Free energy of the four-state Potts ferromagnet on the bilayer triangular lattice

The infinite bilayer triangular lattice has sites A and B in each cell (x,y). The bonds are A–A(1,0), A–A(0,1), A–A(1,−1), A–B, B–B(1,0), B–B(0,1), B–B(1,−1) and their translates, where a bare letter means cell 0. Each site has one of the colours a, b, c, d, and δᵢⱼ is 1 for equal colours and 0 otherwise. The Boltzmann weight has a factor (5/3)^δᵢⱼ for each bond. Z sums these weights on a box of N sites with free boundaries. Bound p = lim (ln Z)/N, which is −βf per site.

Bounds are rounded outwards (lower ones down, upper ones up). Gaps and percentages come from the printed numbers, unless stated otherwise.

Give the states a, b, c, d independent probabilities (17/20, 1/20, 1/20, 1/20) on every site. By Gibbs–Bogoliubov, p is at least any state's entropy plus its mean log weight, here 0.5875 + 2.5550 ln(5/3), so p ≥ 1.8926.

Order the sites by y, then x, then letter, and write the weight as a product of one factor W per site, which depends on that site and on a few earlier ones, its shield. Summing over the last site turns its W into a number R(shield), and so on backwards, so each site multiplies Z by between min R and max R. Moving a positive factor from some sites in one W to their translates in another leaves p unchanged, and can make R more even. Each site is numbered 0, and its shield 1, 2, … is the first k of its list, but always includes those before the semicolon, with which it interacts.
A: A(−1,0), A(1,−1), A(0,−1); B(−1,0), A(2,−1), B(1,−1), B(0,−1), B(2,−1)
B: A, B(−1,0), B(1,−1), B(0,−1); B(2,−1), A(−1,0), A(2,−1), B(3,−1)
Shield states are listed up to permuting the colours.

With nothing moved, only the sites that interact with site 0 matter.
A: W = (5/3)^(δ₀₁ + δ₀₂ + δ₀₃), so R(aaa) = 125/27 + 3 = 206/27, R(aab) = R(aba) = R(abb) = 25/9 + 5/3 + 2 = 58/9, R(abc) = 3×5/3 + 1 = 6.
B: W = (5/3)^(δ₀₁ + δ₀₂ + δ₀₃ + δ₀₄), so R(aaaa) = 625/81 + 3 = 868/81, R(aaab) = R(aaba) = R(abaa) = R(abbb) = 125/27 + 5/3 + 2 = 224/27, R(aabb) = R(abab) = R(abba) = 2×25/9 + 2 = 68/9, R(abcd) = 4×5/3 = 20/3, and otherwise R = 64/9.
Hence 6 × 20/3 ≤ e^(2p) ≤ 206/27 × 868/81, and 1.844 ≤ p ≤ 2.202.

At k = 3, move factors from 1,3 of A to 0,2 of A; 2,3 of A to 0,1 of A; 2,4 of B to 0,3 of B and 3,4 of B to 0,2 of B.
A: W = (5/3)^(δ₀₁ + δ₀₂ + δ₀₃) · (9/8)^(δ₀₁ + δ₀₂ − δ₁₃ − δ₂₃), so R(aaa) = 125/27 + 3×64/81 = 7, R(aab) = 225/64 + 5/3 + 2 = 1379/192, R(aba) = R(abb) = 25/9 + 5/3 + 2×8/9 = 56/9, R(abc) = 2×15/8 + 5/3 + 1 = 77/12.
B: W = (5/3)^(δ₀₁ + δ₀₂ + δ₀₃ + δ₀₄) · (7/6)^(δ₀₂ + δ₀₃ − δ₂₄ − δ₃₄), so R(aaaa) = 9.920, R(aaab) = 6.301 + 1.667 + 2 = 9.968, R(aaba) = R(abaa) = 8.011, R(aabb) = R(abab) = 7.270, R(aabc) = R(abac) = 7.852, R(abba) = 8.559, R(abbb) = 7.324, R(abbc) = 8.114, R(abca) = 7.667, R(abcb) = R(abcc) = 1.4286 + 2.7778 + 1.6667 + 0.8571 ≈ 6.730, R(abcd) = 7.222.
Hence, rounding outwards, 56/9 × 6.730 ≤ e^(2p) ≤ 1379/192 × 9.969, and 1.867 ≤ p ≤ 2.136.

Next, arbitrary moved factors are optimized for each side separately, the lower one by a local search. The upper bound is then the Markov entropy decomposition, which replaces the entropy per site by that of a site given its shield. Gaps are relative to Δ = p − 1.8333, the gain over uniformly random states, which is 0.131 at the midpoint of the best bounds.
k | shield states | p ≥ | p ≤ | gap/Δ | time
3 | 20 | 1.910 | 2.127 | 166% | 0.2 s
4 | 30 | 1.911 | 2.081 | 130% | 0.3 s
5 | 102 | 1.916 | 2.036 | 92% | 0.5 s
6 | 374 | 1.921 | 2.030 | 83% | 1 s
7 | 1,430 | 1.934 | 2.002 | 52% | 6 s
8 | 5,590 | 1.939 | 1.989 | 38% | 6 s

Adding B(0,−1) for A and A(2,−1) for B at k = 7 divides the gap by 1.6, while adding B(1,−1) for A and A(−1,0) for B at k = 6 removes 9.2% of it. The Bethe approximation, 1.9258, lies 10% of Δ below the best lower bound. At k = 6, the upper bound is 2.202 with nothing moved, no better with one-site factors, 2.039 with pairs and 2.030 with triples, as with all factors. Leaving one site that doesn't interact with site 0 out of a k = 6 shield raises the unrounded upper bound by these shares of Δ: for A, B(−1,0) 7.3%, A(2,−1) 11%, B(1,−1) 3.9%; for B, B(2,−1) 7.0%, A(−1,0) 0.22%.

The local distribution that attains the k = 8 upper bound has, uncertified, ⟨δᵢⱼ⟩ = 0.531, against 0.730 in the product state. With the weight (5/3)^(δᵢⱼ) changed to w^(δᵢⱼ), w = 5/4 gives p ≤ 1.602 and w = 20/9 gives p ≤ 2.809. As p is convex in ln w, with slope (7/2)⟨δᵢⱼ⟩, chords to p ≥ 1.939 prove 0.33 ≤ ⟨δᵢⱼ⟩ ≤ 0.87, averaged over bonds.